Spin-polarized electrons in the n = 0 Landau level at ν = 2/7 with Coulomb repulsion: bounds in the thermodynamic limit

Spin-polarized electrons are restricted to the n = 0 Landau level of the infinite plane, at filling ν = 2/7. In units of the magnetic length ℓ and e²/ℓ, the potential's Fourier transform is 2πf(q)/q with f = 1, the level's form factor is F(q) exp(−q²/4) with F = 1, and a uniform background cancels the q = 0 term. Bound e, the least energy per particle of a translation-invariant state.

Bounds are rounded outwards (lower ones down, upper ones up). Gaps come from the printed numbers.

A full level has the exchange energy −X, with X = ½∫ f F² exp(−q²/2) dq ≈ 0.62666 (rounded up), and uniform Hartree–Fock has e₀ = −νX ≈ −0.1790. Fourier components b_G of the local filling add Σ b_G² U(G)/(2ν), where U is the direct minus the exchange potential. These periodic states (the crystals are triangular), averaged over translations, bound e from above. Each shows its first shells with |b_G| > 0.002, with U at the unrounded G, and r collects the other shells and the rounding.
Stripes of wave number 1.4, G ≈ 1.40, 2.80, 4.20: e₀ + (7/4)·[2·0.249²·(−0.547) + 2·0.155²·(−0.384) + 2·0.046²·(−0.246) + r] ≤ −0.335, with r ≈ −0.002.
Electron crystal, G ≈ 1.44, 2.49, 2.88: e₀ + (7/4)·[6·0.170²·(−0.551) + 6·0.060²·(−0.433) + 6·0.036²·(−0.373) + r] ≤ −0.3685, with r ≈ −0.0005.
Two-electron bubbles, G ≈ 1.02, 1.76, 2.04: e₀ + (7/4)·[6·0.163²·(−0.399) + 6·0.029²·(−0.547) + 6·0.004²·(−0.510) + r] ≤ −0.319, with r ≈ −0.014.
Three-electron bubbles, G ≈ 0.83, 1.44, 1.66: e₀ + (7/4)·[6·0.162²·(−0.211) + 6·0.024²·(−0.551) + 6·0.009²·(−0.554) + r] ≤ −0.268, with r ≈ −0.016.

The pair projector on relative angular momentum m has the Fourier transform 4π L_m(q²) exp(−q²/2), with Laguerre's L_m. A positive-definite interaction costs at least its Hartree energy less its self-energy, which for that projector is ν − (−1)^m per particle. Pairs with even m don't occur, so their energies can be changed freely, and the others can be lowered. So add any pair energies w_m with w_m ≤ 0 for odd m and P(q) = f F² + 2q Σ w_m L_m(q²) ≥ 0 for q ≥ 0. Then e ≥ −X − (5/7) Σ_even w_m + (9/7) Σ_odd w_m.
With w₀, …, w₂ = −0.394, −0.053, 0, Σ w_m L_m(x) = −0.447 + 0.053 x, at x = q². An exact root count shows P ≥ 0, with a local minimum of 0.00069 at q ≈ 1.68. So e ≥ −0.62666 + (−5/7)·(−0.394) + (9/7)·(−0.053) ≥ −0.4134.
With w₀, …, w₄ = −0.4645, −0.0872, −0.0227, −0.0052, 0, Σ w_m L_m(x) = −0.5796 + 0.1482 x − 0.0383 x²/2! + 0.0052 x³/3!, at x = q². An exact root count shows P ≥ 0, with local minima of 0.00024 at q ≈ 1.48 and 0.0014 at q ≈ 2.91. So e ≥ −0.62666 + (−5/7)·(−0.4872) + (9/7)·(−0.0924) ≥ −0.3975.

The table gives the best such bound, with w_m to six places, as more m are used, so its rows are separate certificates that can beat the more coarsely rounded working above. It also describes the dual optimum (uncertified): the rings where P = 0, which carry all its structure factor, and its pairs per particle in each channel, which would be 4/7 without correlations.
m ≤ | e ≥ | gap | first rings, q | pairs, m = 1, 3, … | time
0 | −0.6267 | 136% | – | – | 0.1 s
2 | −0.4133 | 24% | 1.67 | 0 | 0.1 s
4 | −0.3974 | 15% | 1.48, 2.91 | 0, 0 | 0.3 s
6 | −0.3960 | 15% | 1.46, 2.68, 3.83 | 0, 0, 1.07 | 0.2 s
8 | −0.3960 | 15% | 1.46, 2.68, 3.83 | 0, 0, 1.07, 3.00 | 0.3 s
12 | −0.3958 | 14% | 1.45, 2.56, 3.29 | 0, 0, 1.25, 2.13 | 0.3 s
20 | −0.3955 | 14% | 1.44, 2.31, 2.86 | 0, 0, 1.37, 1.78 | 0.5 s
32 | −0.3955 | 14% | 1.44, 2.28, 2.80 | 0, 0, 1.37, 1.78 | 0.7 s
So −0.3955 ≤ e ≤ −0.3685, with the lower bound from the row m ≤ 20, whose own certificate isn't printed. Gaps are shares of e₀ − (−0.3685) = 0.1895, and include the trial state's error.

Other fillings, with m ≤ 20:
ν | e ≥ | e ≤ | best state tried
1/6 | −0.3097 | −0.2985 | electron crystal
1/4 | −0.3728 | −0.3511 | electron crystal
1/3 | −0.4228 | −0.3884 | electron crystal
2/5 | −0.4559 | −0.4121 | electron crystal
1/2 | −0.4974 | −0.4433 | electron crystal